Spin conditions in density-matrix bounds: diborane (B₂H₆) with B1–H3 and B1–H4 and B2–H5 and B2–H6 at 2.4 Å, (8e, 8o)

The model geometry is D2h, with these bond lengths in Å: B1–H1, B1–H2, B2–H1, B2–H2 1.32; B1–H3, B1–H4, B2–H5, B2–H6 1.20. Angles: B2–H1–B1 83°, H3–B1–H1 109°. Dihedrals: B2–H1–B1–H2 0°, H3–B1–H1–B2 about 113°. From there B1–H3, B1–H4, B2–H5 and B2–H6 are set to 2.4 Å, the pieces moving rigidly. H is the Coulomb Hamiltonian of 8 electrons in the 8 natural orbitals of a CASSCF/cc-pVDZ solution, averaged equally over ³B₃u and ¹Ag, with 4 inner orbitals (2 ag, 1 b₁u, 1 b₂u) kept full. This finite model is defined by its integrals in double precision, and its lower bounds say nothing about the continuum.

Orbitals (D2h labels; main atomic weights):
1 (b₁u): σ(B–H); B 2s 52%, B 2p 25%
2 (b₃u): σ(B–H); B 2p 55%, H3/H4/H5/H6 1s 45%
3 (ag): σ(B–H); H3/H4/H5/H6 1s 54%, B 2p 27%
4 (b₂g): σ(B–H); H3/H4/H5/H6 1s 81%, B 2p 18%
5 (b₁u): σ*(B–H); H3/H4/H5/H6 1s 76%, B 2s 19%
6 (b₃u): σ*(B–H); H3/H4/H5/H6 1s 54%, B 2p 45%
7 (ag): σ*(B–H); H3/H4/H5/H6 1s 46%, B 2p 29%
8 (b₂g): σ*(B–H); B 2p 80%, H3/H4/H5/H6 1s 19%

The determinant Φ with occupations |22211000⟩ and unpaired spins up lies at −52.0896 hartree. E is H's lowest triplet eigenvalue, in millihartree (mEh) from there, and −E will be called the correlation energy. How much does each way of imposing the spin tighten the lower bound, and can the bounds order the triplet and the singlet of this H?

Energy bounds are rounded outwards (lower ones down, upper ones up), unless marked ≈. The gaps and percentages that follow come from the printed numbers.

⟨H⟩ is linear in the one- and two-electron density matrices (the moments), so its minimum under conditions that every state obeys is a lower bound, here certified in interval arithmetic. The minimizing moments are called the optimum. With annihilators a, occupations n = a†a and their total N, ⟨B†B⟩ ≥ 0 for any linear combination B of monomials aa (D), a†a† (Q) or a†a (G). For aaa (T1) or a†aa (T2), the three-electron terms cancel in ⟨B†B + BB†⟩ ≥ 0. T2′ is ⟨B†B + CC†⟩ ≥ 0, where C is of type a†aa and B adds single annihilators to it.

Full CI (592 ³B₃u functions) gives a state Ψ with the leading weights |22211000⟩ 0.405, |22120100⟩ 0.094, |21220010⟩ 0.084, |21111110⟩ 0.067, |22102100⟩ 0.024, |21211100⟩ 0.024 and occupations 1.828, 1.603, 1.596, 1.156, 0.849, 0.422, 0.411, 0.135. With such a weight, Φ may lie well above the Hartree–Fock determinant, which would make relative gaps look smaller. Another triplet lies only about 11 mEh higher, so an optimum may resemble a mixture of states more than Ψ. Ψ proves E ≤ −271.70 and is numerically exact, so a lower bound's gap to that is its own slack. The lowest singlet (¹Ag, led by |22220000⟩ 0.491, |22111100⟩ 0.070) is at most −304.46, the lowest quintet (⁵Ag, led by |22111100⟩ 0.405, |21211010⟩ 0.149) is at most −219.6 and the lowest septet (⁷B₃u, led by |21111110⟩ 0.774, |11211011⟩ 0.062) is at most −161.9.

With only ⟨X(N − 8)⟩ = 0, for X = 1 or a†a, every spin is admitted, so the singlet caps the bound at −304.46. ⟨X(S_z − 1)⟩ = 0 admits every S ≥ 1. ⟨S²⟩ = 2 on spin-averaged moments admits mixtures, such as 5/6 singlet and 1/6 septet (5/6×0 + 1/6×12 = 2). Those trial states give 5/6×(−304.46) + 1/6×(−161.9) ≈ −280.7, which is below E and caps that bound. One can also fix ⟨S²⟩ together with any S_z of the triplet. In the top component, S_z = 1, which is Ψ's and has 5 ↑ and 3 ↓ electrons, ⟨S₋S₊⟩ = 2 − 1×2 = 0, so ⟨XS₊⟩ = 0 as well.

Lower bounds on E, with gaps over the correlation energy (– was not run):
imposed | moments | DQG | DQG+T1 | DQG+T1+T2′ | seconds | ⟨S²⟩ at DQG
no spin | 316 | −329.7 (21%) | −314.2 (16%) | −307.1 (13%) | 0.1/0.3/3.1 | 0.14
S², averaged | 316 | −320.8 (18%) | −298.0 (9.7%) | −289.51 (6.6%) | 0.2/0.5/2.8 | 2.00
S_z = 1 alone | 804 | −299.9 (10%) | −284.03 (4.5%) | – | 0.9/2.0 | 2.07
S², S_z = 0 | 804 | −320.1 (18%) | −297.6 (9.5%) | – | 0.9/2.0 | 2.00
S², S_z = 1, S₊ | 804 | −299.5 (10%) | −283.76 (4.4%) | −275.11 (1.3%) | 1.0/2.1/10 | 2.00

The top component closes 43% of the averaged DQG gap.

With S_z = 1 alone, the DQG optimum breaks ⟨XS₊⟩ = 0 for X = a†₄↓a₄↑.
term of XS₊ | Ψ | that optimum
a†₁↑a†₄↓a₄↑a₁↓ | −0.008 | 0.000
a†₂↑a†₄↓a₄↑a₂↓ | −0.017 | −0.008
a†₃↑a†₄↓a₄↑a₃↓ | −0.017 | −0.029
n₄↓ − n₄↑n₄↓ | 0.044 | 0.066
a†₄↓a†₅↑a₅↓a₄↑ | 0.016 | 0.032
a†₄↓a†₆↑a₆↓a₄↑ | −0.006 | −0.009
a†₄↓a†₇↑a₇↓a₄↑ | −0.007 | −0.001
a†₄↓a†₈↑a₈↓a₄↑ | −0.005 | −0.005
sum | 0.000 | 0.046

Even in the top component, the DQG optimum violates T1, for example on orbitals 2, 3, 4 [σ(B–H)] and 5, 7 [σ*(B–H)]. Take B₁ = a₇↑a₃↓a₂↓ and B₂ = a₅↑a₄↓a₃↓ (braces are anticommutators).
rounded mean of | Ψ | DQG
{B₁†, B₁} = n₂↓n₃↓n₇↑ + (1−n₂↓)(1−n₃↓)(1−n₇↑) = 1 − n₂↓ − n₃↓ − n₇↑ + n₂↓n₃↓ + n₂↓n₇↑ + n₃↓n₇↑ | 0.035 | 0.025
{B₂†, B₂} = n₃↓n₄↓n₅↑ + (1−n₃↓)(1−n₄↓)(1−n₅↑) | 0.025 | −0.003
{B₁†, B₂} = −[n₃↓ + (1−n₃↓)]a†₂↓a†₇↑a₅↑a₄↓ = −a†₂↓a†₇↑a₅↑a₄↓ | −0.002 | 0.032
The last column's −0.003 for B₂ is already impossible, and the cross term makes it worse. For B = B₁ − B₂, ⟨B†B + BB†⟩ = 0.025 − 0.003 − 2×0.032 = −0.042, against 0.064 in Ψ. Alone, this 2×2 block gains next to nothing.

There too, the DQG optimum violates T2, for example on orbitals 3, 4 [σ(B–H)] and 5, 6, 7 [σ*(B–H)]. Take B₁ = a†₄↓a₃↓a₃↑, B₂ = a†₅↑a₇↑a₆↑, B₃ = a†₆↑a₇↑a₅↑ and B₄ = a†₄↓a₇↑a₃↓, with {B₁†, B₂} = {B₁†, B₃} = {B₂†, B₃} = 0.
rounded mean of | Ψ | DQG
{B₁†, B₁} = n₃↑n₃↓(1−n₄↓) + (1−n₃↑)(1−n₃↓)n₄↓ = n₄↓ + n₃↑n₃↓ − n₃↑n₄↓ − n₃↓n₄↓ | 0.548 | 0.582
{B₂†, B₂} = (1−n₅↑)n₆↑n₇↑ + n₅↑(1−n₆↑)(1−n₇↑) | 0.500 | 0.521
{B₃†, B₃} = n₅↑(1−n₆↑)n₇↑ + (1−n₅↑)n₆↑(1−n₇↑) | 0.237 | 0.237
{B₄†, B₄} = n₃↓(1−n₄↓)n₇↑ + (1−n₃↓)n₄↓(1−n₇↑) | 0.205 | 0.115
{B₁†, B₄} = −[n₃↓(1−n₄↓) − (1−n₃↓)n₄↓]a†₃↑a₇↑ = −(n₃↓ − n₄↓)a†₃↑a₇↑ | 0.076 | 0.112
{B₂†, B₄} = [n₇↑ + (1−n₇↑)]a†₄↓a†₆↑a₅↑a₃↓ = a†₄↓a†₆↑a₅↑a₃↓ | −0.253 | −0.212
{B₃†, B₄} = [n₇↑ + (1−n₇↑)]a†₄↓a†₅↑a₆↑a₃↓ = a†₄↓a†₅↑a₆↑a₃↓ | −0.014 | −0.072
For B = B₁ − 2B₂ − B₃ − 5B₄, the last column gives ⟨B†B + BB†⟩ = 0.582 + 4×0.521 + 0.237 + 25×0.115 − 10×0.112 − 20×0.212 − 10×0.072 = −0.302, against 1.950 in Ψ. Alone, this 4×4 block gains next to nothing.

With averaged moments, the DQG optimum violates T1, for example on orbitals 1 [σ(B–H)] and 7, 8 [σ*(B–H)]. For B = a₈↑a₇↑a₁↓, {B†, B} = n₁↓n₇↑n₈↑ + (1−n₁↓)(1−n₇↑)(1−n₈↑) = 1 − n₁↓ − n₇↑ − n₈↑ + n₁↓n₇↑ + n₁↓n₈↑ + n₇↑n₈↑ has the mean 0.033 in the averaged Ψ, but −0.022 in that optimum.

The singlet is bounded with averaged moments and ⟨S²⟩ = 0. With the top component's bounds and the two trial energies, that encloses its height above the triplet.
conditions | singlet ≥ | at least | at most
DQG | −329.1 | −329.1 − (−271.70) = −57.40 | −304.46 − (−299.5) = −4.96
DQG+T1 | −313.52 | −313.52 − (−271.70) = −41.82 | −304.46 − (−283.76) = −20.70
DQG+T1+T2′ | −307.09 | −307.09 − (−271.70) = −35.39 | −304.46 − (−275.11) = −29.35
DQG proves that the singlet is the lower of the two in these orbitals, and the last rung pins the splitting to a width of 6.04, or 18% of the trial energies' difference.